The 5gφ level of SiH¹⁴⁺ at R = 1 bohr

An electron in ℝ³ has H = −½Δ − 14/r_A − 1/r_B in atomic units, with A and B fixed 1 apart. In ξ = r_A+r_B and η = r_B−r_A, 5gφ has axial angular momentum m = 3, no node in ξ and one node in η. We enclose the 5gφ eigenvalue E.

Bounds are rounded outwards (lower ones down, upper ones up). Gaps and percentages come from the printed numbers, unless stated otherwise.

At R = 0 the level is the 5g state of charge 15, at −9/2. 4fφ and 5gφ never cross, so at large R they end at −49/8 (n = 4 on A) and −98/25 (n = 5 on A), 5gφ with parabolic numbers n₁ = 0, n₂ = 1. The united-atom series −9/2 + (7/275)R² estimates −4.4745, without proof.

With E = −2p², 2r_Ar_B(H−E) splits into
X = −∂(ξ²−1)∂ + 9/(ξ²−1) + p²(ξ²−1) − 15ξ on ξ > 1 and Y = −∂(1−η²)∂ + 9/(1−η²) + p²(1−η²) − 13η on |η| < 1.
Let α be X's lowest eigenvalue, and β Y's second. Both grow with p, and they cancel at the p of 5gφ. So any p and λ with α ≥ λ ≥ −β prove E ≥ −2p², and the reverse inequalities prove the reverse.

For a lower bound take p = 1.5 and λ = −21.1, and put ν = 15/2p = 5 and x = 3(ξ−1). Expand in Laguerre functions, f = x^(3/2) e^(−x/2) Σ cₖLₖ⁽³⁾(x), whose squared norms go as the binomials C(k+3,3). X is the diagonal 6(k+2) − ν(ν−1) − 15, plus D†D with D = x d/dx + x/2 − 4, minus 13.5/(x+6). D†D is a sum of squares that link neighbouring k. The last term is −9/4 plus more squares, since f²x/(x+6) is the minimum of (f−d)² + xd²/6 over a second series d with coefficients dₖ. Dropping the squares that reach k ≥ 3 can only lower X + 21.1. It leaves a diagonal tail ≥ 13.8 and this form, exact in the proof and rounded here:
−4.15c₀² + 7.4c₁² + 78.5c₂² + (2.5c₀ + 4c₁)² + 4(1.5c₁ + 5c₂)² + 2.25(c₀ − d₀)² + 9(c₁ − d₁)² + 22.5(c₂ − d₂)² + 1.5(d₀ − d₁)² + 7.5(d₁ − d₂)².
Gaussian elimination, here and below on the exact form, gives the pivots 3.75 (d₀), 3.00 (c₀), 17.1 (d₁), 5.97 (c₁), 25.6 (d₂), 46.7 (c₂). Each negative one counts an eigenvalue under λ, and with no negative pivot, α ≥ −21.1.

On series Σ (2l+1)uₗPₗ⁽³⁾(η) of associated Legendre functions, Y − 21.1 has the form Σ C(l+3,6)[(2l+1)(l²+l−34.1)uₗ² + 13(l+4)(uₗ−uₗ₊₁)² + 2.25(l+4)(l+5)(uₗ−uₗ₊₂)²/(2l+3)]. Dropping the squares that reach l ≥ 8 leaves a tail ≥ 37.9 and this symmetric 5×5 band matrix:
l | diagonal | to l+1 | to l+2 | pivot
3 | −49.7 | −91 | −14 | −49.7
4 | 33.79 | −728 | −103.1 | 200
5 | 3191 | −3276 | −436.2 | 734
6 | 22926 | −10920 | – | 4843
7 | 80341 | – | – | 44741
With one negative pivot, β ≥ 21.1 and E ≥ −2(1.5)² ≥ −4.500.

For an upper bound keep every square, but set the coefficients with k ≥ 3 or l ≥ 8 to zero, which can only raise α and β. At p = 1.49, λ = −21.2 and ν = 750/149, X + 21.2 gives
−4.433c₀² + 6.107c₁² + 74.87c₂² + (2.534c₀ + 4c₁)² + 4(1.534c₁ + 5c₂)² + 10(0.5336c₂)² + 2.25(c₀ − d₀)² + 9(c₁ − d₁)² + 22.5(c₂ − d₂)² + 1.510(d₀ − d₁)² + 7.550(d₁ − d₂)² + 22.65d₂²,
which is about −19 at (d₀, c₀, d₁, c₁, d₂, c₂) = (8, 15, −2, −5, 0, 1), so α < −21.2. Y − 21.2 gives Σ C(l+3,6)[(2l+1)(l²+l−34.2)uₗ² + 13(l+4)(uₗ−uₗ₊₁)² + 2.2201(l+4)(l+5)(uₗ−uₗ₊₂)²/(2l+3)]:
l | diagonal | to l+1 | to l+2 | pivot
3 | −50.59 | −91 | −13.81 | −50.6
4 | 26.12 | −728 | −101.7 | 190
5 | 3155 | −3276 | −430.4 | 554
6 | 24183 | −10920 | – | 30.5
7 | 113670 | – | – | −6.09×10⁶
With 2 negative pivots, β < 21.2 and E < −4.440.

Keeping N Laguerre and L Legendre terms, and tuning p, gives these bounds on E. The spreads are the distances between the two bounds on α, and on β, at the true p.
N | L | α spread | β spread | lower | upper | gap/(−E) | time
0 | 0 | – | – | −10.2 | none | – | 7 ms
2 | 3 | 0.8 | 5 | −5.40 | −4.34 | 24% | 9 ms
3 | 5 | 0.005 | 0.04 | −4.4718 | −4.4643 | 0.17% | 10 ms
4 | 7 | 2×10⁻⁵ | 3×10⁻⁵ | −4.4649311 | −4.4649231 | 0.00018% | 8 ms
5 | 9 | 4×10⁻⁷ | 5×10⁻⁹ | −4.464924685 | −4.464924608 | 1.7×10⁻⁶% | 10 ms
The first row, with no squares, solves 8p + 7.5/p − 56.25/p² = 10.25. With long cuts but one whole group of squares omitted, the bound is −7.95 without 13(1−η) (78% too low), −5.03 without D†D (13% too low), −4.81 without p²(1−η²) (7.7% too low) and −4.68 without the differences of the dₖ (4.8% too low). The estimate −4.4745 was 0.21% too low.

Uncertified, the eigenfunctions of X and Y for 5gφ have ⟨ξ⟩ = 3.259, ⟨ξ²⟩ = 11.54, ⟨η⟩ = 0.087 and ⟨η²⟩ = 0.239. So ⟨1/r_A⟩ = 2(3.259 + 0.087)/(11.54 − 0.239) = 0.592, ⟨1/r_B⟩ = 2(3.259 − 0.087)/(11.54 − 0.239) = 0.561. Their unrounded values give ⟨−½Δ⟩ = 4.39 and, by the virial theorem, dE/dR = 0.080.

Going through the components of 5g, cuts that reach a gap of 0.01% before rounding give:
level | ξ, η nodes | p | N | L | E
5gσ | 0, 4 | 1.5 | 5 | 9 | [−4.5879, −4.5874]
5gπ | 0, 3 | 1.5 | 4 | 9 | [−4.5616, −4.5613]
5gδ | 0, 2 | 1.5 | 4 | 7 | [−4.5145, −4.5141]
5gφ | 0, 1 | 1.5 | 4 | 6 | [−4.4652, −4.4649]
5gγ | 0, 0 | 1.5 | 3 | 5 | [−4.4206, −4.4204]
This proves 5gσ < 5gπ < 5gδ < 5gφ < 5gγ.